Bazley's bounds for a two-electron quantum dot

Two electrons in ℝ² have H = ½(p₁² + p₂² + r₁² + r₂²) + V in oscillator units, with V = 20/r at distance r. In effective atomic units that is ω = 1/400. E is the lowest level with relative angular momentum 5 (a triplet) and an unexcited centre of mass.

Bounds are rounded outwards (lower ones down, upper ones up). Gaps come from the printed numbers.

Write the state as f(r) times the free r⁵ exp(−r²/4). On f, H = 7 + K + V, and means ⟨…⟩ have the weight r¹¹ exp(−r²/2). Here Krᵏ = k rᵏ − k(k + 10) rᵏ⁻², so Kr² = −24 + 2r² and Kr⁴ = −56r² + 4r⁴. ⟨Krᵏ⟩ = 0 and ⟨r⟩ = μ = (693/256)√(π/2) ≈ 3.392761 give ⟨r⁻¹⟩ = (1/11)μ, ⟨r²⟩ = 12, ⟨r³⟩ = 13μ, ⟨r⁴⟩ = 168, ⟨r⁵⟩ = 195μ, ⟨r⁶⟩ = 2688, ⟨r⁷⟩ = 3315μ, ⟨r⁸⟩ = 48384 and ⟨r⁹⟩ = 62985μ.

K has eigenfunctions f₀ = 1, f₁ = 1 − (1/12)r² and f₂ = 1 − (1/6)r² + (1/168)r⁴, at 0, 2 and 4, and ⟨f₁²⟩ = ⟨1 − (1/6)r² + (1/144)r⁴⟩ = 1 − 2 + 7/6 = 1/6 and ⟨f₂²⟩ = ⟨1 − (1/3)r² + (5/126)r⁴ − (1/504)r⁶ + (1/28224)r⁸⟩ = 1 − 4 + 20/3 − 16/3 + 12/7 = 1/21. If P projects on the first n, Schwarz's inequality gives Bazley's V ≥ P(PV⁻¹P)⁻¹P. K plus this smaller operator is an n × n matrix with all other levels untouched, so its levels are lower bounds. V⁻¹ = r/20 needs
⟨f₀|r|f₀⟩ = ⟨r⟩ = μ
⟨f₀|r|f₁⟩ = ⟨r − (1/12)r³⟩ = μ − (13/12)μ = −(1/12)μ
⟨f₁|r|f₁⟩ = ⟨r − (1/6)r³ + (1/144)r⁵⟩ = μ − (13/6)μ + (65/48)μ = (3/16)μ
⟨f₀|r|f₂⟩ = ⟨r − (1/6)r³ + (1/168)r⁵⟩ = μ − (13/6)μ + (65/56)μ = −(1/168)μ
⟨f₁|r|f₂⟩ = ⟨r − (1/4)r³ + (5/252)r⁵ − (1/2016)r⁷⟩ = μ − (13/4)μ + (325/84)μ − (1105/672)μ = −(17/672)μ
⟨f₂|r|f₂⟩ = ⟨r − (1/3)r³ + (5/126)r⁵ − (1/504)r⁷ + (1/28224)r⁹⟩ = μ − (13/3)μ + (325/42)μ − (1105/168)μ + (20995/9408)μ = (185/3136)μ.
Normalized, V⁻¹ ≈ [[0.1696, −0.03463, −0.004627], [−0.03463, 0.1908, −0.04817], [−0.004627, −0.04817, 0.2102]], which is inverted before rounding.
n = 1 gives the level 20/(μ) ≈ 5.895, but f₁ stays at 2, so only E − 7 ≥ 2.
For n = 2, inverting and adding K gives [[6.122, 1.111], [1.111, 7.441]], with lowest eigenvalue 6.7815 − √(0.6595² + 1.111²) ≈ 5.490, but f₂ stays at 4, so only E − 7 ≥ 4.
For n = 3, inverting and adding K gives [[6.156, 1.222, 0.416], [1.222, 7.804, 1.357], [0.416, 1.357, 9.079]], with lowest eigenvalue 5.481 < 6, so E − 7 ≥ 5.481.

From above, ⟨1/r − (1/12)r⟩ = (1/11)μ − (1/12)μ = (1/132)μ and ⟨1/r − (1/6)r + (1/144)r³⟩ = (1/11)μ − (1/6)μ + (13/144)μ = (23/1584)μ give the Ritz matrix [[6.169, 1.259], [1.259, 7.912]], with lowest eigenvalue 7.0405 − √(0.8715² + 1.259²) ≈ 5.509. Here are the bounds on E − 7, with gaps relative to V's shift of this level, about 5.48.
n | lower | upper | gap
1 | 2.000 | 6.169 | 76%
2 | 4.000 | 5.509 | 28%
4 | 5.481271068 | 5.481271134 | 1.2×10⁻⁶%
8 | 5.481271085 | 5.481271104 | 3.5×10⁻⁷%
16 | 5.4812710940 | 5.4812710960 | 3.6×10⁻⁸%
Even functions miss the cusp f′(0)/f(0) = 20/11. Inner projections and Rayleigh–Ritz on 6 powers of r, odd ones included (20 ms), give 5.48127109512 ≤ E − 7 ≤ 5.48127109557. Altogether 12.48127109512 ≤ E ≤ 12.48127109557.